Temple's bound by hand for the lowest Pᵉ level of charges −1, −1, +2 with masses 3, 1, 12

Particles 1, 2 and 3 have charges −1, −1, +2 and masses 3, 1, 12, and move in continuous space. With ħ = 1,
H = p₁²/6 + p₂²/2 + p₃²/24 − 2/r₁ − 2/r₂ + 1/r₁₂,
where r₁ and r₂ are measured from particle 3 and p₃ = −p₁ − p₂.
The Pᵉ sector has L = 1 and even parity. It has no s orbitals, so its continuum starts at E∞ = −1.2, the 2p energy of the pair (1, 3), whose reduced mass is 2.4. Enclose its lowest level E₁ with a single exponential, relative to the binding energy B = E∞ − E₁.

Bounds are rounded outwards (lower ones down, upper ones up). Gaps and the final percentages come from the printed numbers.

Removing the recoil. Particle 3's kinetic energy and a share of particle 1's attraction form a hydrogenic problem, with no s wave in this sector, so p₃²/24 − 0.4/r₁ ≥ −12 × 0.4²/8. That leaves an atom with a fixed centre:
H ≥ H′ = p₁²/6 + p₂²/2 − 1.6/r₁ − 2/r₂ + 1/r₁₂ − 0.24

The next level. Removing the positive term 1/r₁₂ lowers the first levels to −1.7 (2p2p), −1.42222… (2p3p), −1.325 (2p4p) and −1.28 (2p5p). On 2p2p, 2p3p and 2p4p, r₁₂ has the matrix D ≈ [2.739, −0.8311, −0.3405; −0.8311, 6.360, −1.849; −0.3405, −1.849, 11.56], and by Cauchy–Schwarz 1/r₁₂ is at least the operator that is D⁻¹ on them and 0 elsewhere (Bazley's projection). Adding D⁻¹ to their energies gives [−1.31533, 0.05617, 0.02032; 0.05617, −1.24912, 0.02934; 0.02032, 0.02934, −1.23320], with eigenvalues −1.34752, −1.26151 and −1.18863. 2p5p and the higher states stay put, so, rounding down, E₂ ≥ −1.28. With no level in between, (H − E₁)(H + 1.28) ≥ 0, which is Temple's E₁ ≥ ⟨H⟩ − σ²/(−1.28 − ⟨H⟩) for a state with ⟨H⟩ < −1.28 and variance σ².

An uncorrelated function. Take φ = A exp(−2.4r₁ − 0.4r₂), with wⱼ = xⱼ + iyⱼ, A = w₁z₂ − z₁w₂ and θᵢ the angle at particle i:
Hφ/φ = −193/150 − 17/(15r₂) + 1/r₁₂ − 0.08 cos θ₃.
Here ⟨1/r₂⟩ = 0.2, ⟨1/r₁₂⟩ = 16386/84035 and ⟨cos θ₃⟩ = 0, so ⟨H⟩ ≈ −1.28667 − 0.22667 + 0.19499 = −1.31835, which rounds up to −1.3183. Also ⟨1/r₁₂²⟩ ≈ 0.049804, ⟨1/r₂²⟩ = 4/75, ⟨1/(r₂r₁₂)⟩ = 606/12005, ⟨cos² θ₃⟩ = 0.2 and ⟨cos θ₃/r₁₂⟩ = 804/84035. The covariances of 1/r₂, 1/r₁₂ and cos θ₃ are
[0.013333, 0.011481, 0; 0.011481, 0.011783, 0.0095674; 0, 0.0095674, 0.20000].
Weighted by the coefficients in Hφ/φ, the diagonal gives 0.017125 + 0.011783 + 0.001280 and the cross terms −0.027554, so σ² ≈ 0.002634. Subtracting 0.002634/0.0383 gives −1.3871 ≤ E₁ ≤ −1.3183.

For scale, a separate calculation with 126 Hylleraas terms gives −1.3257746 ≤ E₁ ≤ −1.3257653, whose upper end gives B ≈ 0.126. These are several choices of exp(−αr₁ − βr₂ + γr₁₂), some tuned on a coarse grid:
choice | α, β, γ | E₁ ≤ | σ² | E₁ ≥ | gap/B
hydrogenic | 2.4, 12/13, 0 | −1.2479 | 0.0400 | none, as ⟨H⟩ > −1.28 | –
tuned for ⟨H⟩ at γ = 0 | 2.4, 0.5, 0 | −1.3239 | 0.00323 | −1.3975 | 0.58
tuned for Temple at γ = 0 | 2.4, 0.4, 0 | −1.3183 | 0.002634 | −1.3871 | 0.55
tuned for ⟨H⟩ | 2.4, 0.5, 0 | −1.3239 | 0.00323 | −1.3975 | 0.58
tuned for Temple | 2.4, 0.4, 0 | −1.3183 | 0.002634 | −1.3871 | 0.55
exact cusps | 2.4, 12/13, 0.375 | −1.287503 | 0.0406 | −6.70 | 43

One more term, ψ = (1 + t f) A exp(−2.4r₁ − 0.4r₂), with t chosen for the lower bound:
f | t | E₁ ≤ | σ² | E₁ ≥ | gap/B
r₁₂² | −0.0017 | −1.3204 | 0.0025088 | −1.3825 | 0.49
r₁r₂ cos θ₃ | 0.0059 | −1.3186 | 0.002255 | −1.3771 | 0.46
r₂² | 0.0038 | −1.3133 | 0.00236 | −1.3842 | 0.56
The table leaves out f = r₁₂, (r₁ − r₂)², r₁r₂, r₁, r₂ and (r₁₂ − r₂), each of which removes under 3% of the lower bound's error. For f = r₁r₂ cos θ₃, in Lehmann's form, E₁ ≥ −1.28 + ‖(H + 1.28)ψ‖²/⟨ψ|H + 1.28|ψ⟩ ≈ −1.28 − (0.0041044 − 0.11956t + 10.084t²)/(0.038343 + 0.11372t − 10.183t²), which at t = 0.0059 is at least −1.3771.

Measured from −1.3257653, that function's upper bound is 5.7% of B higher and its lower bound 41% lower, against 300% without repulsion. Bazley's small matrix itself gives E₁ ≥ −1.3476, which is 17% lower, and so beats every Temple bound from these one- and two-term functions.